The ⁴M terms of i²³ with Coulomb repulsion on a sphere: a test of Hund's second rule by pair counting

23 electrons occupy the 26 states of one l = 6 shell, without spin–orbit coupling. With n_λ the number of pairs of orbital angular momentum λ,
H = 100 n₀ + 28 n₁ + 29 n₂ + 6 n₃ + 8 n₄ − 6 n₅ − 2 n₆ − 12 n₇ − 6 n₈ − 14 n₉ − 4 n₁₀ − 11 n₁₁ + 22 n₁₂,
scaled and rounded from Coulomb repulsion on a sphere's surface, less its monopole part. Bound E, the lowest of the two ⁴M terms, and compare it with the term that Hund's rules pick.

Bounds are rounded outwards (lower ones down, upper ones up), and the certificate's collected terms down. Gaps and percentages come from the printed numbers.

Hund's term ⁴U occurs once and contains the determinant with m = 6, …, −6 up and m = 6, 5, 4, 3, 2, 1, 0, −1, −2, −3 down. That has n₀ = 10/13, n₁ = 90/13, n₂ = 50/13, n₃ = 210/13, n₄ = 90/13, n₅ = 330/13, n₆ = 10, n₇ = 450/13, n₈ = 170/13, n₉ ≈ 44.56, n₁₀ = 210/13, n₁₁ ≈ 55.36 and n₁₂ = 250/13, so, from the unrounded numbers, E(⁴U) ≈ −1005.91.

Minimizing ⟨H⟩ over mean n_λ ≥ 0, under conditions that every state obeys, bounds E from below. Of the 253 pairs, spin 3/2 makes Y = n₁ + n₃ + n₅ + n₇ + n₉ + n₁₁ = S(S + 1)/2 + 3·23·21/8 = 183 triplets. L = 9 fixes X = 2 n₁ + 6 n₂ + 12 n₃ + 20 n₄ + 30 n₅ + 42 n₆ + 56 n₇ + 72 n₈ + 90 n₉ + 110 n₁₀ + 132 n₁₁ + 156 n₁₂ at 90 + 23·21·42 = 20376. So E ≥ −2915.3, at n₇ = 567/17, n₈ = 70 and n₉ ≈ 149.65. The squares of the charge and spin multipoles of rank k ≤ 12 can't be negative: G_k = 23 + 2 Σ R_k n_λ ≥ 0 and G′_k = 69 + 2 (Σ_(λ odd) − 3 Σ_(λ even)) R_k n_λ ≥ 0, with the 6j symbol R_k = 13(−1)^λ{6 6 λ; 6 6 k}. The three holes form pairs too. In a channel of w = 2λ + 1 (singlet) or 3(2λ + 1) (triplet) states, reordering the operators counts h_λ = n_λ + w(1 − 2·23/26) ≥ 0 of them, so n₀ ≥ 10/13, n₁ ≥ 90/13, n₂ ≥ 50/13, n₃ ≥ 210/13, n₄ ≥ 90/13, n₅ ≥ 330/13, n₆ ≥ 10, n₇ ≥ 450/13, n₈ ≥ 170/13, n₉ ≥ 570/13, n₁₀ ≥ 210/13, n₁₁ ≥ 690/13 and n₁₂ ≥ 250/13. With v particles unpaired (the seniority), the quasi-spin Casimir gives n₀ = (23 − v)(5 − v)/52. Only v = 3 occurs here, so n₀ = 10/13.

Each step imposes the violated condition that raises the bound most. Only the closest runners-up are named, and bounds come from the unrounded minima.
1. G₂ = 23 + (770 n₀ + 715 n₁ + 609 n₂ + 460 n₃ + 280 n₄ + 85 n₅ − 105 n₆ − 266 n₇ − 370 n₈ − 385 n₉ − 275 n₁₀ + 484 n₁₂)/385 is −217 there. Imposing G₂ ≥ 0 gives E ≥ −1925.6, at n₅ ≈ 49.81, n₆ = 70, n₇ ≈ 21.57 and n₁₁ ≈ 111.62. In its place, n₁₂ ≥ 250/13 would give −2281.9, G′₉ (which was −127) would give −2617.3 and n₁₁ ≥ 690/13 would give −2625.0.
2. G₄ = 23 + (47124 n₀ + 35904 n₁ + 17136 n₂ − 2907 n₃ − 17297 n₄ − 20880 n₅ − 12600 n₆ + 3066 n₇ + 16542 n₈ + 16632 n₉ − 1584 n₁₀ − 22869 n₁₁ + 9801 n₁₂)/23562 is −164 there. Imposing G₄ ≥ 0 gives E ≥ −1453.1, at n₃ ≈ 62.74, n₈ ≈ 69.75, n₉ ≈ 31.25, n₁₁ ≈ 89.01 and n₁₂ ≈ 0.254. In its place, n₁₂ ≥ 250/13 would give −1545.3, G′₁₁ (which was −57) would give −1673.2 and n₁ ≥ 90/13 would give −1760.0.
3. G₆ = 23 + (14212 n₀ + 7106 n₁ − 1938 n₂ − 6460 n₃ − 3800 n₄ + 2451 n₅ + 5253 n₆ + 1086 n₇ − 4710 n₈ − 2365 n₉ + 5797 n₁₀ − 2904 n₁₁ + 484 n₁₂)/7106 is −127 there. Imposing G₆ ≥ 0 gives E ≥ −1186.4, at n₁ ≈ 11.14, n₃ ≈ 47.39, n₆ ≈ 25.78, n₉ ≈ 61.70, n₁₀ ≈ 44.22 and n₁₁ ≈ 62.77. In its place, n₁₂ ≥ 250/13 would give −1257.6.
4. Imposing n₀ ≥ 10/13 gives E ≥ −1142.3, at n₀ = 10/13, n₁ ≈ 10.38, n₃ ≈ 47.06, n₆ ≈ 26.28, n₉ ≈ 62.19, n₁₀ ≈ 42.95 and n₁₁ ≈ 63.37. In its place, G₁₂ (which was −32) would give −1147.1.
5. G₁₂ ≈ 23 + 2 n₀ − 1.7143 n₁ + 1.2571 n₂ − 0.7857 n₃ + 0.416 n₄ − 0.1849 n₅ + 0.0681 n₆ − 0.0204 n₇ + 0.0049 n₈ − 0.0009 n₉ + 0.0001 n₁₀ − 1×10⁻⁵ n₁₁ + 4×10⁻⁷ n₁₂ is −28.5 there. Imposing G₁₂ ≥ 0 gives E ≥ −1108.7, at n₀ = 10/13, n₁ ≈ 11.28, n₂ ≈ 6.60, n₃ ≈ 21.87, n₆ ≈ 55.19, n₉ ≈ 76.37, n₁₁ ≈ 73.48 and n₁₂ ≈ 7.44. In its place, G′₆ (which was −178) would give −1112.4.
6. G₈ = 23 + (49742 n₀ + 7106 n₁ − 23902 n₂ − 9367 n₃ + 17461 n₄ + 8835 n₅ − 16485 n₆ − 3801 n₇ + 18657 n₈ − 15191 n₉ + 6193 n₁₀ − 1331 n₁₁ + 121 n₁₂)/24871 is −73.9 there. Imposing G₈ ≥ 0 gives E ≥ −1059.5, at n₀ = 10/13, n₃ ≈ 18.50, n₅ ≈ 59.24, n₆ ≈ 13.64, n₈ ≈ 16.29, n₉ ≈ 69.69, n₁₀ ≈ 10.18, n₁₁ ≈ 35.57 and n₁₂ ≈ 29.13. In its place, G′₆ (which was −118) would give −1069.5.
7. Imposing n₁₁ ≥ 690/13 gives E ≥ −1057.0, at n₀ = 10/13, n₁ ≈ 3.62, n₃ ≈ 18.74, n₅ ≈ 20.74, n₆ ≈ 20.18, n₇ ≈ 60.28, n₈ ≈ 20.82, n₉ ≈ 26.55, n₁₁ = 690/13 and n₁₂ ≈ 28.23. In its place, n₁ ≥ 90/13 would give −1057.6.
8. Imposing n₁₀ ≥ 210/13 gives E ≥ −1056.5, at n₀ = 10/13, n₁ ≈ 0.226, n₂ ≈ 1.45, n₃ ≈ 31.62, n₆ ≈ 10.67, n₇ ≈ 94.25, n₈ ≈ 14.94, n₉ ≈ 3.82, n₁₀ = 210/13, n₁₁ = 690/13 and n₁₂ ≈ 26.02. In its place, G′₁₀ (which was −36) would give −1056.6.
9. G′₆ = 69 − (42636 n₀ − 7106 n₁ − 5814 n₂ + 6460 n₃ − 11400 n₄ − 2451 n₅ + 15759 n₆ − 1086 n₇ − 14130 n₈ + 2365 n₉ + 17391 n₁₀ + 2904 n₁₁ + 1452 n₁₂)/7106 is −10.3 there. Imposing G′₆ ≥ 0 gives E ≥ −1056.2, at n₀ = 10/13, n₁ ≈ 9.18, n₂ ≈ 1.83, n₃ ≈ 12.74, n₄ ≈ 11.94, n₅ ≈ 37.69, n₆ ≈ 13.25, n₈ ≈ 10.81, n₉ ≈ 70.32, n₁₀ = 210/13, n₁₁ = 690/13 and n₁₂ ≈ 15.24. In its place, n₁ ≥ 90/13 would give −1056.4.
10. Imposing n₁₂ ≥ 250/13 gives E ≥ −1055.1, at n₀ = 10/13, n₁ ≈ 4.74, n₂ ≈ 4.20, n₃ ≈ 20.24, n₅ ≈ 32.78, n₆ ≈ 11.60, n₇ ≈ 27.93, n₈ ≈ 18.04, n₉ ≈ 44.24, n₁₀ = 210/13, n₁₁ = 690/13 and n₁₂ = 250/13. In its place, G₇ (which was −58) would give −1055.4.
11. Imposing n₁ ≥ 90/13 gives E ≥ −1054.6, at n₀ = 10/13, n₁ = 90/13, n₃ ≈ 18.33, n₄ ≈ 12.83, n₅ ≈ 19.46, n₆ ≈ 11.38, n₇ ≈ 38.89, n₈ ≈ 9.63, n₉ ≈ 46.33, n₁₀ = 210/13, n₁₁ = 690/13 and n₁₂ = 250/13. In its place, n₇ ≥ 450/13 would give −1055.1.
12. Imposing n₂ ≥ 50/13 gives E ≥ −1038.4, at n₀ = 10/13, n₁ = 90/13, n₂ = 50/13, n₃ ≈ 13.11, n₄ ≈ 2.64, n₅ ≈ 43.67, n₆ ≈ 2.52, n₇ ≈ 24.07, n₈ ≈ 24.83, n₉ ≈ 42.15, n₁₀ = 210/13, n₁₁ = 690/13 and n₁₂ = 250/13. In its place, G′₈ (which was −9.1) would give −1049.0.
13. G′₁ = 69 + (126 n₀ − 41 n₁ + 117 n₂ − 36 n₃ + 96 n₄ − 27 n₅ + 63 n₆ − 14 n₇ + 18 n₈ + 3 n₉ − 39 n₁₀ + 24 n₁₁ − 108 n₁₂)/21 is −34.4 there. Imposing G′₁ ≥ 0 gives E ≥ −1030.1, at n₀ = 10/13, n₁ = 90/13, n₂ = 50/13, n₃ ≈ 15.04, n₄ ≈ 3.62, n₅ ≈ 31.28, n₆ ≈ 12.87, n₇ ≈ 30.87, n₈ ≈ 13.51, n₉ ≈ 45.81, n₁₀ = 210/13, n₁₁ = 690/13 and n₁₂ = 250/13. In its place, G′₄ (which was −56) would give −1030.4.
14. Imposing n₄ ≥ 90/13 gives E ≥ −1029.5, at n₀ = 10/13, n₁ = 90/13, n₂ = 50/13, n₃ ≈ 12.92, n₄ = 90/13, n₅ ≈ 33.53, n₆ = 143/20, n₇ ≈ 31.77, n₈ ≈ 15.93, n₉ ≈ 44.78, n₁₀ = 210/13, n₁₁ = 690/13 and n₁₂ = 250/13. In its place, G₁₁ (which was −1.9) would give −1029.9.
15. G₁₀ = 23 + (624036 n₀ − 193154 n₁ − 222870 n₂ + 267444 n₃ − 20976 n₄ − 208449 n₅ + 254541 n₆ − 172270 n₇ + 77694 n₈ − 24081 n₉ + 4981 n₁₀ − 624 n₁₁ + 36 n₁₂)/312018 is −5.33 there. Imposing G₁₀ ≥ 0 gives E ≥ −1026.3, at n₀ = 10/13, n₁ = 90/13, n₂ = 50/13, n₃ ≈ 13.91, n₄ = 90/13, n₅ ≈ 28.50, n₆ ≈ 11.79, n₇ ≈ 34.28, n₈ ≈ 11.29, n₉ ≈ 46.31, n₁₀ = 210/13, n₁₁ = 690/13 and n₁₂ = 250/13. In its place, n₆ ≥ 10 would give −1027.5.
16. Imposing n₈ ≥ 170/13 gives E ≥ −1019.8, at n₀ = 10/13, n₁ = 90/13, n₂ = 50/13, n₃ ≈ 14.91, n₄ = 90/13, n₅ = 356/13, n₆ = 10, n₇ ≈ 35.52, n₈ = 170/13, n₉ ≈ 45.18, n₁₀ = 210/13, n₁₁ = 690/13 and n₁₂ = 250/13. In its place, n₃ ≥ 210/13 would give −1025.8.
17. Imposing n₃ ≥ 210/13 gives E ≥ −1019.5, at n₀ = 10/13, n₁ = 90/13, n₂ = 50/13, n₃ = 210/13, n₄ = 90/13, n₅ ≈ 20.97, n₆ = 10, n₇ ≈ 46.22, n₈ = 170/13, n₉ ≈ 37.85, n₁₀ = 210/13, n₁₁ ≈ 54.88 and n₁₂ = 250/13.
18. Imposing n₅ ≥ 330/13 gives E ≥ −1012.7, at n₀ = 10/13, n₁ = 90/13, n₂ = 50/13, n₃ = 210/13, n₄ = 90/13, n₅ = 330/13, n₆ ≈ 8.07, n₇ ≈ 38.18, n₈ ≈ 15.00, n₉ ≈ 43.06, n₁₀ = 210/13, n₁₁ ≈ 53.30 and n₁₂ = 250/13. In its place, G₅ (which was −12) would give −1013.4.
19. Imposing n₆ ≥ 10 gives E ≥ −1009.6, at n₀ = 10/13, n₁ = 90/13, n₂ = 50/13, n₃ = 210/13, n₄ = 90/13, n₅ = 330/13, n₆ = 10, n₇ ≈ 36.20, n₈ = 170/13, n₉ ≈ 45.26, n₁₀ = 210/13, n₁₁ = 690/13 and n₁₂ = 250/13. In its place, n₉ ≥ 570/13 would give −1012.4.
Now all 37 hold. For a certificate, subtract the conditions with rounded multipliers, collect terms, and give all 253 pairs the lowest coefficient:
H ≥ H − 101.765 h₀ − 5.47059 h₁₁ − 4.23529 h₁₀ − 32.9412 h₁₂ − 36.8235 h₁ − 31.1176 h₂ − 10.9412 h₄ − 15.4118 h₃ − 4.47059 h₅ − 2.23529 h₆ + 6.94118 (Y − 183) + 0.0588235 (X − 20376)
≥ −563.1212 − 1.7650 n₀ − 1.7647 n₁ − 1.7647 n₂ − 1.7648 n₃ − 1.7648 n₄ − 1.7648 n₅ − 1.7648 n₆ − 1.7648 n₇ − 1.7648 n₈ − 1.7648 n₉ − 1.7648 n₁₀ − 1.7648 n₁₁ − 1.7648 n₁₂
≥ −563.1212 − 253·1.7650 ≥ −1009.7. The unrounded certificate, which isn't printed, proves the stronger −1009.6.

The best ⁴M vector in 7 determinants, with n_λ ≈ 0.77, 6.92, 3.85, 16.16, 6.92, 25.62, 10.00, 35.91, 13.08, 45.18, 16.15, 53.20, 19.23, gives E ≤ −1007.7. Its excess of 2.0 over −1009.7 comes from the certificate's terms (multiplier times value in the unrounded state), led by 4.47059·0.237 for h₅ (53%), 5.47059·0.122 for h₁₁ (33%) and 15.4118·0.00900 for h₃ (7%). The other 7% is rounding and smaller terms. The linear program (20 ms) leaves a gap of 1.7% of 114, the spread of the pair energies. For O cubic in the fermion operators, O†O + OO† ≥ 0 has no three-body part. These T1 and T2 conditions (0.2 s) don't change the figure.
So −3.7 ≤ E − E(⁴U) ≤ −1.7, with the lower bound from the unrounded certificate. The trial state proves that ⁴U isn't the ground term.

Lower and upper bounds on the lowest term of each of these types, measured from ⁴U:
term | how many | linear program | + T1, T2 | at most
⁴H | 2 | 1.9 | 1.9 | 24.5
⁴I | 2 | −0.9 | −0.4 | 3.5
⁴K | 2 | −1.7 | −1.7 | 10.6
⁴L | 1 | −2.7 | −2.7 | 16.7
⁴M | 2 | −3.7 | −3.7 | −1.7
⁴N | 1 | −4.9 | −4.9 | 3.4
⁴O | 1 | −6.2 | −5.6 | 4.6
⁴Q | 1 | −6.1 | −5.8 | −3.8
⁴R | 1 | −4.2 | −4.2 | 0.0